A four-state model of the quadrupole moment Θ_xx of CH₂CHCHCHS, bounded by hand

C₄H₅S is the planar all-trans zigzag CH₂–CH–CH–CH–S, numbered 1 to 5 in that order. Its chain bonds lie in the yz plane at ±30° to +y, with the even atoms towards +z, and all its angles are 120°. It has C1–C2 = 1.36, C2–C3 = 1.43, C3–C4 = 1.40, C4–S5 = 1.69 and C–H = 1.09 Å. Take the Coulomb Hamiltonian Ĥ of 5 π electrons (40 more are frozen) in 5 orbitals: π₁² π₂² π₃¹ of Hartree–Fock (ROHF) in cc-pVDZ, and the 2 virtual π combinations closest to the STO-3G space. A is the quadrupole moment Θ_xx, ½Σq(3x² − r²) over all charges q, about the centre of nuclear charge (in ea₀²).

Keep only the ROHF determinant Φ and the normalized parts π₂² → π₄² of ĤΦ, π₂ → π₄ of AΦ and π₁ π₂ → π₄ π₅ of ĤΦ. In that order, rounding defines a finite model. With rows separated by semicolons, the energy above Φ's, in 0.01 Eh, is
H = [0, 8, 0, 10; 8, 68, −1, −17; 0, −1, 40, 2; 10, −17, 2, 108],
and A = −2.515 + 0.1B, with
B = [0, 0, 56, 0; 0, 6, 56, 0; 56, 56, 3, 2; 0, 0, 2, 25].
Enclose ⟨B⟩ in the lowest eigenvector ψ of H, whose eigenvalue is E₀. Bounds are rounded outwards.

The bounds on s² and 2sΔ, and the second proof's energy U, are rounded up before they are used. Widths and the percentage come from the printed numbers.

Without its first row and column, H has Gershgorin discs that start at 68 − 1 − 17 = 50, 40 − 1 − 2 = 37 and 108 − 17 − 2 = 89. By interlacing, its second eigenvalue is at least β = 37. The discs of B give −111 ≤ B ≤ 117. A trial vector with mean energy U and variance σ² is within an angle of ψ whose sine s obeys s² ≤ σ²/(σ² + (β − U)²). If B has mean b and variance Δ² in it, splitting ψ along and across it gives b − 2sΔ − s²(b + 111) ≤ ⟨B⟩ ≤ b + 2sΔ + s²(117 − b).

Φ itself has U = b = 0, σ² = 8² + 10² = 164 and Δ² = 56² = 3136. So s² ≤ 164/(164 + 37²) ≈ 0.107, 2sΔ ≤ 36.7, and ⟨B⟩ lies in [−49, 50].

First-order perturbation theory gives (1, −8/68, 0/40, −10/108), and 20 times that rounds to v = (20, −2, 0, −2). Then v·v = 408, Hv = (−36, 58, −2, 18) and Bv = (0, −12, 1004, −50), so U = −872/408 ≈ −2.13725, σ² = 4988/408 − U² ≈ 7.6576, b = 124/408 ≈ 0.304 and Δ² = 1010660/408 − b² ≈ 2477. So s² ≤ 7.6576/(7.6576 + 39.137²) ≈ 0.00498, 2sΔ ≤ 7.03, and ⟨B⟩ lies in [−8, 8].

Correcting each entry but the first by its residual over H_ii − U gives (20, −2 − 53.7/70.1, 2/42.1, −2 − 13.7/110.1), and 5 times that rounds to v = (100, −14, 0, −11). Then v·v = 10317, Hv = (−222, 35, −8, 50) and Bv = (0, −84, 4794, −275), so U = −23240/10317 ≈ −2.2525928, σ² = 53073/10317 − U² ≈ 0.070054, b = 4201/10317 ≈ 0.407 and Δ² = 23065117/10317 − b² ≈ 2235. So s² ≤ 0.070054/(0.070054 + 39.253²) ≈ 4.55×10⁻⁵, 2sΔ ≤ 0.638, and ⟨B⟩ lies in [−0.3, 1.1].

A second proof needs no gap. If H + λB − L is positive, its mean in ψ gives λ⟨B⟩ ≥ L − E₀ ≥ L − U, with U = −2.25259 from the last v. Each L is just under the lowest eigenvalue of H + λB, found numerically, at the best of 12 round λ of each sign. For λ = 0.005 and L = −2.25169 that matrix is [2.25169, 8, 0.28, 10; 8, 70.28169, −0.72, −17; 0.28, −0.72, 42.26669, 2.01; 10, −17, 2.01, 110.37669]. Eliminating from the last row up, exactly but shown rounded, leaves [1.345702, 9.54018, 0.097896; 9.54018, 67.663384, −0.410424; 0.097896, −0.410424, 42.230087], then [1.345475, 9.541132; 9.541132, 67.659395], and finally 1.345475 − 9.541132²/67.659395 ≈ 1×10⁻⁵. All pivots are positive, so ⟨B⟩ ≥ (−2.25169 + 2.25259)/0.005 = 0.18.

For λ = −0.005 and L = −2.25775 that matrix is [2.25775, 8, −0.28, 10; 8, 70.22775, −1.28, −17; −0.28, −1.28, 42.24275, 1.99; 10, −17, 1.99, 110.13275]. Eliminating from the last row up, exactly but shown rounded, leaves [1.349755, 9.543592, −0.460691; 9.543592, 67.603644, −0.972825; −0.460691, −0.972825, 42.206792], then [1.344726, 9.532973; 9.532973, 67.581221], and finally 1.344726 − 9.532973²/67.581221 ≈ 1×10⁻⁵. All pivots are positive, so ⟨B⟩ ≤ (−2.25775 + 2.25259)/(−0.005) = 1.032.

The second proof's interval is 1.6 times narrower than the first proof's best. Together they put ⟨B⟩ in [0.18, 1.032], and this model's ⟨A⟩ in [−2.497, −2.4118] ea₀². Diagonalization (uncertified) gives E₀ = −2.25339, a second eigenvalue of 39.9 against β = 37, and ⟨B⟩ = 0.606, of whose size the width is 141%. With all ²A″ states of these orbitals, ⟨A⟩ would be −2.25; the bounds cover neither the truncation nor the rounding.